A lower bound worked in full for GeSe, (4e, 4o)

The bond length is set to 2.14 Å. H is the Coulomb Hamiltonian of 4 electrons in the 4 natural orbitals of a ¹A₁ CASSCF/cc-pVDZ solution, with 31 inner orbitals (17 a₁, 2 a₂, 6 b₁, 6 b₂) kept full.

Orbitals (C2v labels; main atomic weights):
1 (b₁), 2 (b₂): π; Se 4p 75%, Ge 4p 24%
3 (b₁), 4 (b₂): π*; Ge 4p 70%, Se 4p 24%

With E_pq = Σ_σ a†_pσ a_qσ, and leaving out the constant energy of the nuclei and inner orbitals, H = Σ h_pq E_pq + ½ Σ (pq|rs)(E_pq E_rs − δ_qr E_ps). The integrals below, rounded to whole millihartrees (mEh), define this finite model, whose lower bounds say nothing about the continuum. Those not related to them by permutation symmetry are zero.
h₁₁ = −1334, h₂₂ = −1334, h₃₃ = −1015, h₄₄ = −1015, h₁₃ = 143, h₂₄ = −143
(11|11) = 355, (22|22) = 355, (33|33) = 321, (44|44) = 321, (11|22) = 321, (11|33) = 309, (11|44) = 285, (22|33) = 285, (22|44) = 309, (33|44) = 291
(12|12) = 17, (13|13) = 79, (14|14) = 9, (23|23) = 9, (24|24) = 79, (34|34) = 15
(11|13) = −53, (11|24) = 44, (12|14) = 5, (12|23) = −5, (12|34) = −12, (13|22) = −44, (13|24) = −61, (13|44) = −2, (14|23) = −9, (14|34) = 1, (22|24) = 53, (23|34) = −1, (24|33) = 2

Enclose its lowest singlet energy E by a trial state and a certificate short enough to check.

Energy bounds are rounded outwards (lower ones down, upper ones up), and floors on eigenvalues and the certificate's constant are rounded down. Gaps come from the printed energies.

The determinant Φ with occupations |2200⟩ has E₀ = 2h₁₁ + 2h₂₂ + (11|11) + (22|22) + 4(11|22) − 2(12|12) = −3376. These orthogonal functions have its spin:
E₃₁E₄₂Φ, with squared norm 4 and coupling to Φ 4(13|24) − 2(14|23) = −226
E₃₁²Φ/2, with coupling to Φ (13|13) = 79, lies −2h₁₁ + 2h₃₃ − (11|11) + (33|33) − 4(11|22) + 4(22|33) + 2(12|12) − 2(23|23) = 476 above it
E₄₂²Φ/2, with coupling to Φ (24|24) = 79
E₃₁²E₄₂²Φ/4, with coupling to Φ 0
On Φ and these, H − E₀ has the lower triangle [0; −226, 2444; 79, −220, 476; 79, −220, 0, 476; 0, −226, 79, 79, 1092]. The coefficients 1, 0.07, −0.13, −0.13, 0.03 give E ≤ −3376 − 37.8464/1.0543 ≤ −3411.89. Full CI, which is numerically exact, gives E ≤ −3414.994, so the correlation energy E₀ − E is 38.994 mEh.

On 4 electrons, H is a sum over pairs of K = (h + h′)/3 + v, where h and h′ act on the pair's two electrons and v is their repulsion. A singlet has on average 3 singlet and 3 triplet pairs. Each costs at least K's lowest eigenvalue for its spin (the D condition). The normalized pair 11 has 2×(−1334)/3 + 355 = −534.3, and 12 has (−1334 − 1334)/3 + 321 ± 17. Here are K's blocks, as rounded lower triangles, each with a floor on its eigenvalues that was proved by exact elimination.
Singlet 11, 13, 22, 24, 33, 44: [−534.3; −7.5, −395.0; 17.0, −7.1, −534.3; 7.1, −21.0, 7.5, −395.0; 79.0, 67.4, 9.0, −1.4, −355.7; 9.0, 1.4, 79.0, −67.4, 15.0, −355.7] ≥ −578.6
Singlet 12, 14, 23, 34: [−551.3; 1.3, −489.0; −1.3, −73.0, −489.0; −70.0, 46.7, −46.7, −370.7] ≥ −579.0
Triplet 12, 14, 23, 34: [−585.3; −8.7, −507.0; −8.7, 49.0, −507.0; −52.0, 44.7, 44.7, −400.7] ≥ −599.2
Triplet 13, 24: [−553.0; −3.0, −553.0] ≥ −556.0
So E ≥ −3×579.0 − 3×599.2 = −3534.6, a gap of 307% of the correlation energy.

Holes give the Q condition. The full shell has the Fock elements F₁₁ = −1334 + 355 + 2×321 − 17 + 2×309 − 79 + 2×285 − 9 = 746, F₂₂ = −1334 + 355 + 2×321 − 17 + 2×285 − 9 + 2×309 − 79 = 746, F₃₃ = −1015 + 321 + 2×309 − 79 + 2×285 − 9 + 2×291 − 15 = 973, F₄₄ = −1015 + 321 + 2×285 − 9 + 2×309 − 79 + 2×291 − 15 = 973, F₁₃ = 2 and F₂₄ = −2, and the energy tr(h + F) = −1260. Its 4 holes have −F for h and the same repulsion, and form 3 singlet and 3 triplet pairs.
Singlet 11, 13, 22, 24, 33, 44: [−142.3; −75.9, −185.0; 17.0, −7.1, −142.3; 7.1, −21.0, 75.9, −185.0; 79.0, −0.9, 9.0, −1.4, −327.7; 9.0, 1.4, 79.0, 0.9, 15.0, −327.7] ≥ −369.1
Singlet 12, 14, 23, 34: [−159.3; 49.7, −279.0; −49.7, −73.0, −279.0; −70.0, −1.7, 1.7, −342.7] ≥ −369.3
Triplet 12, 14, 23, 34: [−193.3; 39.7, −297.0; 39.7, 49.0, −297.0; −52.0, −3.7, −3.7, −372.7] ≥ −387.5
Triplet 13, 24: [−343.0; −3.0, −343.0] ≥ −346.0
So E ≥ −1260 − 3×369.3 − 3×387.5 = −3530.4, a gap of 296%.

Subtracting squares first does better. Let γ_pq = ⟨E_pq⟩ and Γ_pq,rs = Σ_στ ⟨a†_pσ a†_qτ a_sτ a_rσ⟩ = Γ_qp,sr = Γ_rs,pq in a real state, so that ⟨H⟩ = Σ h_pq γ_pq + ½ Σ (pr|qs) Γ_pq,rs. ‖B‖² is ⟨B†B⟩ summed over any spin components, and P†_pq = a†_p↑a†_q↓ + a†_q↑a†_p↓ (one term if p = q).
s₁ = ‖E₁₃ − 0.72E₂₄ − 0.32E₄₂ + 0.3E₃₁‖² = 0.09γ₁₁ + 0.1024γ₂₂ + γ₃₃ + 0.5184γ₄₄ + 1.09Γ₁₃,₃₁ + 0.6208Γ₂₄,₄₂ + 0.6Γ₁₁,₃₃ − 1.072Γ₁₂,₃₄ − 1.632Γ₁₄,₃₂ + 0.4608Γ₂₂,₄₄
s₂ = ‖P†₁₁ + 0.88P†₂₂ + 0.2P†₃₃ + 0.18P†₄₄‖² = 1.8468 − γ₁₁ − 0.7744γ₂₂ − 0.04γ₃₃ − 0.0324γ₄₄ + 0.5Γ₁₁,₁₁ + 0.3872Γ₂₂,₂₂ + 0.02Γ₃₃,₃₃ + 0.0162Γ₄₄,₄₄ + 0.88Γ₁₁,₂₂ + 0.2Γ₁₁,₃₃ + 0.18Γ₁₁,₄₄ + 0.176Γ₂₂,₃₃ + 0.1584Γ₂₂,₄₄ + 0.036Γ₃₃,₄₄
s₃ = ‖P†₁₁ − 0.44P†₁₃ + 0.14P†₃₃‖² = 1.4068 − 1.1936γ₁₁ − 0.2132γ₃₃ + 1.0032γ₁₃ + 0.5Γ₁₁,₁₁ + 0.1936Γ₁₃,₁₃ + 0.1936Γ₁₃,₃₁ + 0.0098Γ₃₃,₃₃ − 0.88Γ₁₁,₁₃ + 0.14Γ₁₁,₃₃ − 0.1232Γ₁₃,₃₃
s₄ = ‖P†₁₂ + 0.7P†₁₄ − 0.57P†₂₃ − 0.07P†₃₄‖² = 3.6396 − 1.49γ₁₁ − 1.3249γ₂₂ − 0.3298γ₃₃ − 0.4949γ₄₄ + 1.238γ₁₃ − 1.4798γ₂₄ + Γ₁₂,₁₂ + Γ₁₂,₂₁ + 0.49Γ₁₄,₁₄ + 0.49Γ₁₄,₄₁ + 0.3249Γ₂₃,₂₃ + 0.3249Γ₂₃,₃₂ + 0.0049Γ₃₄,₃₄ + 0.0049Γ₃₄,₄₃ + 1.4Γ₁₂,₁₄ − 1.14Γ₁₂,₂₃ − 1.14Γ₁₂,₃₂ − 0.14Γ₁₂,₃₄ + 1.4Γ₁₂,₄₁ − 0.14Γ₁₂,₄₃ − 0.798Γ₁₄,₂₃ − 0.798Γ₁₄,₃₂ − 0.098Γ₁₄,₃₄ − 0.098Γ₁₄,₄₃ + 0.0798Γ₂₃,₃₄ + 0.0798Γ₂₃,₄₃
s₅ = ‖P†₂₂ + 0.48P†₂₄ + 0.09P†₄₄‖² = 1.4689 − 1.2304γ₂₂ − 0.2385γ₄₄ − 1.0464γ₂₄ + 0.5Γ₂₂,₂₂ + 0.2304Γ₂₄,₂₄ + 0.2304Γ₂₄,₄₂ + 0.00405Γ₄₄,₄₄ + 0.96Γ₂₂,₂₄ + 0.09Γ₂₂,₄₄ + 0.0864Γ₂₄,₄₄
s₆ = ‖E₂₄ − 0.51E₃₃ + 0.19E₄₂ − 0.19E₃₁‖² = 0.0361γ₁₁ + 0.0361γ₂₂ + 0.2601γ₃₃ + γ₄₄ + 0.1938γ₁₃ + 0.0361Γ₁₃,₃₁ + 1.0361Γ₂₄,₄₂ + 0.2601Γ₃₃,₃₃ − 0.38Γ₁₂,₃₄ + 0.1938Γ₁₃,₃₃ − 0.0722Γ₁₄,₃₂ + 0.38Γ₂₂,₄₄ − 1.2138Γ₂₃,₄₃
s₇ = ‖E₂₃ + 0.47E₂₁ − 0.24E₁₄ − 0.11E₁₂‖² = 0.2209γ₁₁ + 0.0121γ₂₂ + γ₃₃ + 0.0576γ₄₄ + 0.94γ₁₃ + 0.0528γ₂₄ + 0.233Γ₁₂,₂₁ + 0.0576Γ₁₄,₄₁ + Γ₂₃,₃₂ − 0.1034Γ₁₁,₂₂ − 0.2256Γ₁₁,₂₄ + 0.94Γ₁₂,₂₃ + 0.0528Γ₁₂,₄₁ − 0.22Γ₁₃,₂₂ − 0.48Γ₁₃,₄₂
s₈ = ‖E₁₄ − 0.52E₁₂ + 0.29E₂₁ + 0.04E₂₃‖² = 0.0841γ₁₁ + 0.2704γ₂₂ + 0.0016γ₃₃ + γ₄₄ + 0.0232γ₁₃ − 1.04γ₂₄ + 0.3545Γ₁₂,₂₁ + Γ₁₄,₄₁ + 0.0016Γ₂₃,₃₂ − 0.3016Γ₁₁,₂₂ + 0.58Γ₁₁,₂₄ + 0.0232Γ₁₂,₂₃ − 1.04Γ₁₂,₄₁ − 0.0416Γ₁₃,₂₂ + 0.08Γ₁₃,₄₂
s₉ = ‖E₁₃ − 0.2E₄₂ + 0.17E₃₁ − 0.08E₂₂‖² = 0.0289γ₁₁ + 0.0464γ₂₂ + γ₃₃ + 1.0289Γ₁₃,₃₁ + 0.0064Γ₂₂,₂₂ + 0.04Γ₂₄,₄₂ + 0.34Γ₁₁,₃₃ − 0.1872Γ₁₂,₃₂ − 0.4Γ₁₂,₃₄ − 0.068Γ₁₄,₃₂ + 0.032Γ₂₂,₂₄
s₁₀ = ‖P†₁₄ + 0.66P†₂₃ − 0.32P†₁₂ + 0.04P†₃₄‖² = 3.0792 − 1.1024γ₁₁ − 0.538γ₂₂ − 0.4372γ₃₃ − 1.0016γ₄₄ + 0.3424γ₁₃ + 0.5872γ₂₄ + 0.1024Γ₁₂,₁₂ + 0.1024Γ₁₂,₂₁ + Γ₁₄,₁₄ + Γ₁₄,₄₁ + 0.4356Γ₂₃,₂₃ + 0.4356Γ₂₃,₃₂ + 0.0016Γ₃₄,₃₄ + 0.0016Γ₃₄,₄₃ − 0.64Γ₁₂,₁₄ − 0.4224Γ₁₂,₂₃ − 0.4224Γ₁₂,₃₂ − 0.0256Γ₁₂,₃₄ − 0.64Γ₁₂,₄₁ − 0.0256Γ₁₂,₄₃ + 1.32Γ₁₄,₂₃ + 1.32Γ₁₄,₃₂ + 0.08Γ₁₄,₃₄ + 0.08Γ₁₄,₄₃ + 0.0528Γ₂₃,₃₄ + 0.0528Γ₂₃,₄₃

In ⟨H⟩ − 67.8s₁ − 30s₂ − 73.9s₃ − 30s₄ − 57.8s₅ − 51s₆ − 27.8s₇ − 26s₈ − 29s₉ − 5s₁₀, these coefficients change:
constant: −1.8468×30 − 1.4068×73.9 − 3.6396×30 − 1.4689×57.8 − 3.0792×5 ≥ −368.86
γ₁₁: −1334 − 0.09×67.8 + 30 + 1.1936×73.9 + 1.49×30 − 0.0361×51 − 0.2209×27.8 − 0.0841×26 − 0.0289×29 + 1.1024×5 ≈ −1182.69
γ₂₂: −1334 − 0.1024×67.8 + 0.7744×30 + 1.3249×30 + 1.2304×57.8 − 0.0361×51 − 0.0121×27.8 − 0.2704×26 − 0.0464×29 + 0.538×5 ≈ −1214.71
γ₃₃: −1015 − 67.8 + 0.04×30 + 0.2132×73.9 + 0.3298×30 − 0.2601×51 − 27.8 − 0.0016×26 − 29 + 0.4372×5 ≈ −1123.87
γ₄₄: −1015 − 0.5184×67.8 + 0.0324×30 + 0.4949×30 + 0.2385×57.8 − 51 − 0.0576×27.8 − 26 + 1.0016×5 ≈ −1094.14
γ₁₃: 286 − 1.0032×73.9 − 1.238×30 − 0.1938×51 − 0.94×27.8 − 0.0232×26 − 0.3424×5 ≈ 136.39
γ₂₄: −286 + 1.4798×30 + 1.0464×57.8 − 0.0528×27.8 + 1.04×26 − 0.5872×5 ≈ −158.49
Γ₁₁,₁₁: 177.5 − 0.5×30 − 0.5×73.9 = 125.55
Γ₁₂,₁₂: 321 − 30 − 0.1024×5 ≈ 290.49
Γ₁₂,₂₁: 17 − 30 − 0.233×27.8 − 0.3545×26 − 0.1024×5 ≈ −29.21
Γ₁₃,₁₃: 309 − 0.1936×73.9 ≈ 294.69
Γ₁₃,₃₁: 79 − 1.09×67.8 − 0.1936×73.9 − 0.0361×51 − 1.0289×29 ≈ −40.89
Γ₁₄,₁₄: 285 − 0.49×30 − 5 = 265.3
Γ₁₄,₄₁: 9 − 0.49×30 − 0.0576×27.8 − 26 − 5 ≈ −38.3
Γ₂₂,₂₂: 177.5 − 0.3872×30 − 0.5×57.8 − 0.0064×29 ≈ 136.8
Γ₂₃,₂₃: 285 − 0.3249×30 − 0.4356×5 ≈ 273.08
Γ₂₃,₃₂: 9 − 0.3249×30 − 27.8 − 0.0016×26 − 0.4356×5 ≈ −30.77
Γ₂₄,₂₄: 309 − 0.2304×57.8 ≈ 295.68
Γ₂₄,₄₂: 79 − 0.6208×67.8 − 0.2304×57.8 − 1.0361×51 − 0.04×29 ≈ −30.41
Γ₃₃,₃₃: 160.5 − 0.02×30 − 0.0098×73.9 − 0.2601×51 ≈ 145.91
Γ₃₄,₃₄: 291 − 0.0049×30 − 0.0016×5 ≈ 290.85
Γ₃₄,₄₃: 15 − 0.0049×30 − 0.0016×5 ≈ 14.85
Γ₄₄,₄₄: 160.5 − 0.0162×30 − 0.00405×57.8 ≈ 159.78
Γ₁₁,₁₃: −106 + 0.88×73.9 ≈ −40.97
Γ₁₁,₂₂: 17 − 0.88×30 + 0.1034×27.8 + 0.3016×26 ≈ 1.32
Γ₁₁,₂₄: 10 + 0.2256×27.8 − 0.58×26 ≈ 1.19
Γ₁₁,₃₃: 79 − 0.6×67.8 − 0.2×30 − 0.14×73.9 − 0.34×29 ≈ 12.11
Γ₁₁,₄₄: 9 − 0.18×30 = 3.6
Γ₁₂,₁₄: 88 − 1.4×30 + 0.64×5 = 49.2
Γ₁₂,₂₃: −10 + 1.14×30 − 0.94×27.8 − 0.0232×26 + 0.4224×5 ≈ −0.42
Γ₁₂,₃₂: −88 + 1.14×30 + 0.1872×29 + 0.4224×5 ≈ −46.26
Γ₁₂,₃₄: −122 + 1.072×67.8 + 0.14×30 + 0.38×51 + 0.4×29 + 0.0256×5 ≈ −14.01
Γ₁₂,₄₁: 10 − 1.4×30 − 0.0528×27.8 + 1.04×26 + 0.64×5 ≈ −3.23
Γ₁₂,₄₃: −18 + 0.14×30 + 0.0256×5 ≈ −13.67
Γ₁₃,₂₂: −10 + 0.22×27.8 + 0.0416×26 ≈ −2.8
Γ₁₃,₃₃: 0.1232×73.9 − 0.1938×51 ≈ −0.78
Γ₁₃,₄₂: −18 + 0.48×27.8 − 0.08×26 ≈ −6.74
Γ₁₄,₂₃: −24 + 0.798×30 − 1.32×5 = −6.66
Γ₁₄,₃₂: −122 + 1.632×67.8 + 0.798×30 + 0.0722×51 + 0.068×29 − 1.32×5 ≈ 11.64
Γ₁₄,₃₄: −4 + 0.098×30 − 0.08×5 = −1.46
Γ₁₄,₄₃: 2 + 0.098×30 − 0.08×5 = 4.54
Γ₂₂,₂₄: 106 − 0.96×57.8 − 0.032×29 ≈ 49.58
Γ₂₂,₃₃: 9 − 0.176×30 = 3.72
Γ₂₂,₄₄: 79 − 0.4608×67.8 − 0.1584×30 − 0.09×57.8 − 0.38×51 ≈ 18.42
Γ₂₃,₃₄: −2 − 0.0798×30 − 0.0528×5 ≈ −4.66
Γ₂₃,₄₃: 4 − 0.0798×30 + 1.2138×51 − 0.0528×5 ≈ 63.25
Γ₂₄,₄₄: −0.0864×57.8 ≈ −4.99
Γ₃₃,₄₄: 15 − 0.036×30 = 13.92
Sharing each, unrounded, among its equal moments gives new integrals, and a new K.
Singlet 11, 13, 22, 24, 33, 44: [−537.36; 3.18, −515.05; 1.32, −1.98, −536.21; 0.84, −15.37, −2.29, −504.34; 12.11, 31.60, 3.72, −1.41, −457.43; 3.60, 1.41, 18.42, −40.89, 13.92, −409.86] ≥ −539.68
Singlet 12, 14, 23, 34: [−537.85; −3.43, −531.94; −0.61, 2.49, −537.22; −13.84, 24.27, 2.88, −433.65] ≥ −539.69
Triplet 12, 14, 23, 34: [−479.44; −0.20, −455.34; 0.19, −9.15, −475.69; −0.17, 19.73, −7.54, −463.34] ≥ −479.50
Triplet 13, 24: [−433.27; −8.63, −443.52] ≥ −448.44
So E ≥ −368.86 − 3×539.69 − 3×479.50 = −3426.43, a gap of 29%, and with the short trial state −3426.43 ≤ E ≤ −3411.89.

What each square buys, with the weights optimized afresh each time:
square | E ≥ with those up to it | E ≥ with all but it
s₁ | −3479.6 | −3487.3
s₂ | −3463.4 | −3455.1
s₃ | −3460.8 | −3455.3
s₄ | −3446.1 | −3458.0
s₅ | −3440.4 | −3445.7
s₆ | −3436.4 | −3437.9
s₇ | −3434.2 | −3435.3
s₈ | −3429.7 | −3432.1
s₉ | −3426.8 | −3429.3
s₁₀ | −3425.8 | −3426.8

A semidefinite program over all squares of aa, a†a† and a†a (DQG) certifies −3416.363 (a gap of 3.5%, in 0.03 s). Adding T1 and T2′, the sums of two squares of cubic operators whose three-electron terms cancel, gives −3415.337 (a gap of 0.88%, in 0.06 s).